Extinction rate of an epidemic with a latent stage

Each site of an infinite chain is empty (0) or holds a particle (exposed, E, or infectious, I). Strings of adjacent sites change as follows:
I → 0 at rate 1
E → I at rate 1.5
I0 → IE and 0I → EI at rate 0.25 each
Bound the gap α above the empty state: the supremum of the rates at which the mean particle number decays exponentially from every finite start.

Bounds are rounded outwards (lower ones down, upper ones up). Percentages come from the printed bounds.

Let [w] count the occurrences of a pattern w, with * for any site, and let a prime denote the expected rate of change. Empty sites can be eliminated, as in [E0] = [E] − [EE] − [EI]. Then
[E]′ = −1.5[E] + 0.5[I] − 0.25[EI] − 0.25[IE] − 0.5[II]
[I]′ = 1.5[E] − [I]
[EE]′ = −3[EE] + 0.25[E*I] − 0.25[EEI] − 0.25[EII] + 0.25[I*E] − 0.25[IEE] − 0.25[IIE]
[EI]′ = 0.25[I] + 1.5[EE] − 2.75[EI] − 0.25[II] + 0.25[I*I] − 0.25[IEI] − 0.25[III]
[IE]′ = 0.25[I] + 1.5[EE] − 2.75[IE] − 0.25[II] + 0.25[I*I] − 0.25[IEI] − 0.25[III]
[II]′ = 1.5[EI] + 1.5[IE] − 2[II]

Lower bounds. These equations need not close. It is enough to find a combination F, at least a multiple of the particle number, with F′ ≤ −γF in every finite configuration; then α ≥ γ.
- F = 30[E] + 23[I] has F′ = −10.5[E] − 8[I] − 7.5[EI] − 7.5[IE] − 15[II]. On the configurations E, I, EE, EI, IE, II, −F′/F is 0.35, 0.35, 0.35, 0.49, 0.49, 0.67. In general −F′ − 0.34F = 0.3[E] + 0.18[I] + 7.5[EI] + 7.5[IE] + 15[II] ≥ 0, so α ≥ 0.34.
- F = 30[E] + 21[I] − 9[EE] − 8[EI] − 8[IE] − 7[II] = 21[E] + 14[I] + 8[0E] + 7[0I] + [E0] has F′ = −13.5[E] − 10[I] + 3[EE] + 4[EI] + 4[IE] + 3[II] − 2.25[E*I] + 2.25[EEI] + 2.25[EII] − 2.25[I*E] − 4[I*I] + 2.25[IEE] + 4[IEI] + 2.25[IIE] + 4[III]. On the configurations E, I, EE, EI, IE, II, −F′/F is 0.45, 0.48, 0.47, 0.45, 0.45, 0.49. In general −F′ − 0.44F = 0.1[I] + 0.3[0E] + 0.48[0I] + 1.26[EE] + 0.18[I0] + 0.74[II] + 2.25[E0I] + 2.25[I0E] + 4[I0I] ≥ 0, so α ≥ 0.44.

Upper bounds. Ending the process once its particles span more than 2 sites only speeds the decay. The shapes E, I, EE, EI, IE, II then have the generator G = [[−1.5,1.5,0,0,0,0], [0,−1.5,0,0.25,0.25,0], [0,0,−3,1.5,1.5,0], [1,0,0,−2.75,0,1.5], [1,0,0,0,−2.75,1.5], [0,2,0,0,0,−2.5]]. The vector f = (58, 32, 68, 53, 53, 35) has −Gf = (39, 21.5, 45, 35.25, 35.25, 23.5) ≤ 0.673f, so α ≤ 0.673. Widths 1, 2, 3, 5, 7 with f optimized give 1.50, 0.671, 0.539, 0.4815, 0.4744 (the last in 2 s).

An F with F′ ≥ −γF likewise gives α ≤ γ. Linear programs over the patterns up to each length, verified in integers, give:
length | α ≥ | α ≤ | seconds
1 | 0.348 | 1.00 | 0.2
2 | 0.4673 | 0.561 | 0.2
3 | 0.4727 | 0.501 | 0.3
4 | 0.4732 | 0.4824 | 0.6
5 | 0.4733 | 0.4765 | 9

So 0.4733 ≤ α ≤ 0.4744, a width of 0.23% of the upper bound. Counts of single sites reach 73% of the upper bound.